From density inequalities to an energy bound: Xe²⁶⁺

Xe²⁶⁺ (nickel-like xenon) has 28 electrons and a fixed nucleus, with H = Σᵢ(−½∇ᵢ² − 54/rᵢ) + W (continuum, nonrelativistic, atomic units), where W sums 1/rᵢⱼ over 378 pairs. A state with density ρ has kinetic energy T ≥ K∫ρ^(5/3) with K = 2.235 (Lieb–Thirring, with Frank, Hundertmark, Jex and Nam's constant), and ⟨W⟩ ≥ D(ρ) − C∫ρ^(4/3) with C = 1.68 (Lieb–Oxford), where D is the Hartree energy. Use them to bound Xe²⁶⁺'s lowest energy E.

Bounds are rounded outwards (lower ones down, upper ones up). Gaps and percentages come from the printed numbers.

The Hartree–Fock determinant [Ar] 3d¹⁰ ¹S gives E ≤ −6906. It has T = 6907 against K∫ρ^(5/3) = 5096, and a repulsion 152 below its Hartree energy against the allowance C∫ρ^(4/3) = 327 (ρ spherically averaged). So Lieb–Thirring gives away 1811, or 26% of T, and Lieb–Oxford 175.

Without W, Lieb–Thirring gives E ≥ −1.471 × 54² × 28^(1/3) ≥ −13026, where the exact shells give −54²(2/2 + 8/8 + 18/18) ≥ −8748. To keep W, use D(ρ) ≥ ∫Vρ − D(σ), which drops D(ρ − σ) ≥ 0. Here σ is a sum of Gaussians of charges q and radii a, with the potential V = Σq erf(r/a)/r. Then E ≥ 28μ − D(σ) + ∫min[Kρ^(5/3) − Cρ^(4/3) − (54/r − V + μ)ρ], minimized over ρ at each point. With (q, a) = (0.35, 0.005), (2.2, 0.024), (7.5, 0.075), (17.8, 0.2) and μ = −53, E ≥ −10911. That is still 2163 below the bare shells.

Instead, apply Lieb–Thirring only to a share ε of T, just to tame the concave term, and keep the rest exact. As f(ρ) = εKρ^(5/3) − Cρ^(4/3) ≥ −C²ρ/(4εK), that costs about εT + 28C²/(4εK) = 6907ε + 8.84/ε, which suggests ε ≈ 0.036. The full bound is best at ε = 0.035, which leaves 28 electrons in h = −0.4825∇² − 54/r + V − C²/(0.14K), a shift of about 9.02. Then (q, a) = (1.4, 0.017), (6.2, 0.071), (9.2, 0.21), (11.3, 0.26) gives D(σ) ≤ 1825.01 (the unrounded sum of self-energies near 46.0, 216, 161, 196 and cross terms near 134, 69.0, 68.5, 290, 293, 351) and, per electron, the lower bounds 1s² −1273.27, 2s² −223.00, 2p⁶ −211.47, 3s² −73.80, 3p⁶ −69.10, 3d¹⁰ −60.55, so E ≥ −5429.06 − 1825.01 ≥ −7255.

A better line under f is a tangent to its convex envelope g, taken at the local value of σ: f(ρ) ≥ g(σ) + g′(σ)(ρ − σ). For ε = 0.047, g = f above ρ = (C/(2εK))³ = 511, where the determinant has about 7.7 electrons. Now h = −0.4765∇² − 54/r + V + g′(σ), with (q, a) = (0.2, 0.0087), (1.3, 0.02), (6.5, 0.074), (20.1, 0.24). The tables give its terms at a few radii (adding V's parts as rounded), and then its filled levels beside the unscreened ones.

r | σ | V | g′(σ)
0.02 | 13900 | 10 + 55 + 97 + 94 = 256 | 47.4
0.05 | 2130 | 4 + 26 + 86 + 93 = 209 | 0.162
0.1 | 683 | 2 + 13 + 61 + 89 = 165 | −6.15
0.2 | 132 | 1 + 7 + 32 + 77 = 117 | −6.72
0.5 | 3.4 | 0.4 + 2.6 + 13.0 + 40.1 = 56.1 | −6.72

subshell | electrons | −54²/(1.906n²) | determinant's orbital energy | level ≥
1s | 2 | −1530 | −1256 | −1234.80
2s | 2 | −382 | −220 | −219.54
2p | 6 | −382 | −209 | −209.89
3s | 2 | −170 | −69.0 | −71.67
3p | 6 | −170 | −64.2 | −67.39
3d | 10 | −170 | −55.4 | −59.32

With D(σ) ≤ 1820.73 (the unrounded sum of self-energies near 1.83, 33.7, 228, 672 and cross terms near 13.5, 19.7, 18.9, 124, 122, 587) and ∫[σg′(σ) − g(σ)] ≤ 75.70, E ≥ −5308.90 − 1820.73 − 75.70 ≥ −7206. Other shares, with σ refitted, give:

ε | constant shift: E ≥ | tangent: E ≥ | gain
0.01 | −7709 | −7709 | none
0.02 | −7337 | −7330 | 7
0.09 | −7523 | −7261 | 262
0.2 | −8490 | −7483 | 1007

Evaluating each step in the determinant splits the gap (uncertified):

step | constant, ε = 0.035 | tangent, ε = 0.047
Lieb–Oxford | 175.0 | 175.0
Lieb–Thirring on εT | 63.4 | 85.1
replacing f by a line | 104.1 | 34.9
D(ρ − σ) | 0.7 | 0.5
the rest (orbital relaxation, mesh and rounding) | 5.8 | 4.5

The pointwise, constant and tangent bounds miss the determinant by 58%, 5.1% and 4.3% of its energy. In the last, Lieb–Oxford causes 58% of the gap. The bound −7206 closes 84% of the bare shells' gap. Onsager's smearing, which needs no share of T, gives the best bound, E ≥ −7047. The pointwise, constant and tangent bounds took 0.6, 1 and 6 seconds, but the constant one started from the σ of Onsager's bound, which took 4.